Choosing moments to bound the energy of a star with 5 arms in the attractive Hubbard model

The six sites have one orbital each, and the five bonds are 1–2, 1–3, 1–4, 1–5 and 1–6. The Hamiltonian is H = −t Σ hᵢⱼ + U Σ nᵢ↑nᵢ↓, where hᵢⱼ = Σσ (c†ᵢσ cⱼσ + h.c.) hops along a bond. Here t = 1 and U = −4, so energies are in units of t.

E₀ is the lowest energy of this finite lattice model with six electrons. Which of eight families of constraints raise a lower bound on it most?

Bounds are rounded outwards (lower ones down, upper ones up, after a tiny safety margin that can shift even round values). Unless stated otherwise, gaps and percentages come from the printed numbers.

The one-electron levels are ±2.236 and 0 (four times), so six free electrons leave an open shell, with four in the four orbitals at 0, at a total of −4.47. With the interaction, the best determinant found gives E₀ ≤ −13.5603, and a Lanczos vector of spin 0 over 400 determinants gives E₀ ≤ −14.3548. Their difference, 0.7945, serves as the correlation energy.

A ground state makes the matrix ⟨A†B⟩ positive semidefinite for A, B in any list of operators, and has ⟨A†(Σnᵢ − 6)⟩ = 0, so the least ⟨H⟩ under these conditions is a lower bound. The first list has 1, cᵢσ, nᵢ, nᵢ↑nᵢ↓, cᵢ↑cᵢ↓, the spins Sᵢ and their adjoints. Averaging over spin rotations, particle–hole conjugation and the 120 permutations of the sites that preserve H leaves 11 unknown moments, and the bound is −16.4722, which up to rounding is the free value plus U for three pairs. No state has the optimal moments found. They make site 1 empty, single and double with probabilities p₀ = 0.500, p₁ = 0.000 and p₂ = 0.500, for which Cauchy–Schwarz limits √(⟨h₁₂⟩² + ⟨h₁₃⟩² + ⟨h₁₄⟩² + ⟨h₁₅⟩² + ⟨h₁₆⟩²) to √(8p₁)(√p₀ + √p₂) = 0.00, yet they have √(0.894² + 0.894² + 0.894² + 0.894² + 0.894²) = 2.00.

At site 1 the equations of motion are
  [c₁↑, H] = −c₂↑ − c₃↑ − c₄↑ − c₅↑ − c₆↑ − 4n₁↓c₁↑,
  [n₁↓c₁↑, H] = −4n₁↓c₁↑ − (n₁↓c₂↑ − S⁻₁c₂↓ + c†₂↓c₁↑c₁↓) − (n₁↓c₃↑ − S⁻₁c₃↓ + c†₃↓c₁↑c₁↓) − (n₁↓c₄↑ − S⁻₁c₄↓ + c†₄↓c₁↑c₁↓) − (n₁↓c₅↑ − S⁻₁c₅↓ + c†₅↓c₁↑c₁↓) − (n₁↓c₆↑ − S⁻₁c₆↓ + c†₆↓c₁↑c₁↓).
They suggest some of these eight candidates, each taken together with adjoints, spin-rotated images and i ↔ j:
- Hubbard operators: nᵢ↓cᵢ↑ on the 6 sites
- bond hops: c†ᵢσ cⱼσ′ on the 5 bonds
- spin-dressed electrons: Sᶻᵢcⱼ↑ + S⁻ᵢcⱼ↓ on the 5 bonds
- pair-dressed holes: c†ⱼ↓cᵢ↑cᵢ↓ on the 5 bonds
- spin twists: Sᵢ×Sⱼ on the 5 bonds
- spin-dressed Hubbard operators: Sᶻᵢ(nⱼ↓ − ½)cⱼ↑ + S⁻ᵢ(nⱼ↑ − ½)cⱼ↓ on the 5 bonds
- distant pair dressings: c†ₖ↓cᵢ↑cᵢ↓ on the 10 pairs i, k two bonds apart
- three-site operators: the spin-½ parts of c†cc, one factor per site, on the 10 connected triples

Each round tries every candidate left. The table gives the share of the remaining gap that it closes, and the best is kept. A row ends when its family is kept. We stop after six rounds. Figures for sets whose bounds aren't printed use unrounded values.

candidate | round 1 | round 2 | round 3 | round 4 | round 5 | round 6
Hubbard operators | 74% | 32% | 58% | 11%
bond hops | 79%
spin-dressed electrons | 35% | 32% | 49% | 8% | 60%
pair-dressed holes | 0% | 49%
spin twists | 0% | 0% | 0% | 0.2% | 44% | 10%
spin-dressed Hubbard operators | 14% | 0% | 13% | 1% | 34% | 87%
distant pair dressings | 0% | 0% | 33% | 7% | 16% | 37%
three-site operators | 0% | 39% | 79%

round | added | moments | largest block | seconds for the kept set | E₀ ≥ | gap/correlation energy
1 | bond hops | 15 | 6 | 0.03 | −14.7911 | 55%
2 | pair-dressed holes | 15 | 7 | 0.03 | −14.5775 | 28%
3 | three-site operators | 24 | 22 | 0.06 | −14.4013 | 5.9%
4 | Hubbard operators | 29 | 25 | 0.08 | −14.3963 | 5.2%
5 | spin-dressed electrons | 30 | 29 | 0.07 | −14.3712 | 2.1%
6 | spin-dressed Hubbard operators | 34 | 33 | 0.07 | −14.3569 | 0.26%

The pair-dressed holes work together with the bond hops: they raise the bound by under 0.001 in round 1, but by 0.2136 in round 2. Once the bond hops are in, the gain from Hubbard operators falls from 1.573 to 0.139. Leaving one family out of the final set multiplies its gap by 1.00 (bond hops), 29 (pair-dressed holes), 33 (three-site operators), 18 (Hubbard operators), 13 (spin-dressed electrons) and 7.8 (spin-dressed Hubbard operators).

Here are some uncertified moments of the optima found, beside the symmetry-averaged trial state's. Some spin correlations are left out.

moment | round 1 | round 2 | round 6 | trial state
⟨n₁↑n₁↓⟩ | 0.372 | 0.389 | 0.352 | 0.351
⟨n₂↑n₂↓⟩ | 0.442 | 0.455 | 0.459 | 0.458
⟨h₁₂⟩ | 0.894 | 0.784 | 0.756 | 0.756
⟨S₁·S₂⟩ | – | – | −0.044 | −0.045

With the multipliers checked in interval arithmetic, the families kept give −14.3569 ≤ E₀ ≤ −14.3548. For other values of U, here is the bracket with the first list and Hubbard operators, and the share of it that one more family closes.

U | −8 | −2 | 1 | 2 | 4 | 8 | 16
E₀ ≤ | −25.403 | −9.236 | −3.811 | −3.236 | −2.354 | −1.403 | −0.738
E₀ ≥ | −26.001 | −9.583 | −4.001 | −3.583 | −2.899 | −2.001 | −1.166
bond hops | 62% | 29% | 7% | 13% | 20% | 22% | 17%
spin-dressed electrons | 16% | 18% | 93% | 85% | 70% | 64% | 64%
pair-dressed holes | 74% | 70% | 10% | 9% | 8% | 7% | 3%
spin twists | 0% | 0% | 0% | 0% | 0% | 0% | 0%
spin-dressed Hubbard operators | 14% | 13% | 7% | 13% | 22% | 45% | 66%
distant pair dressings | 5% | 12% | 5% | 3% | 1% | 0.3% | <0.1%
three-site operators | 8% | 8% | 5% | 7% | 9% | 8% | 4%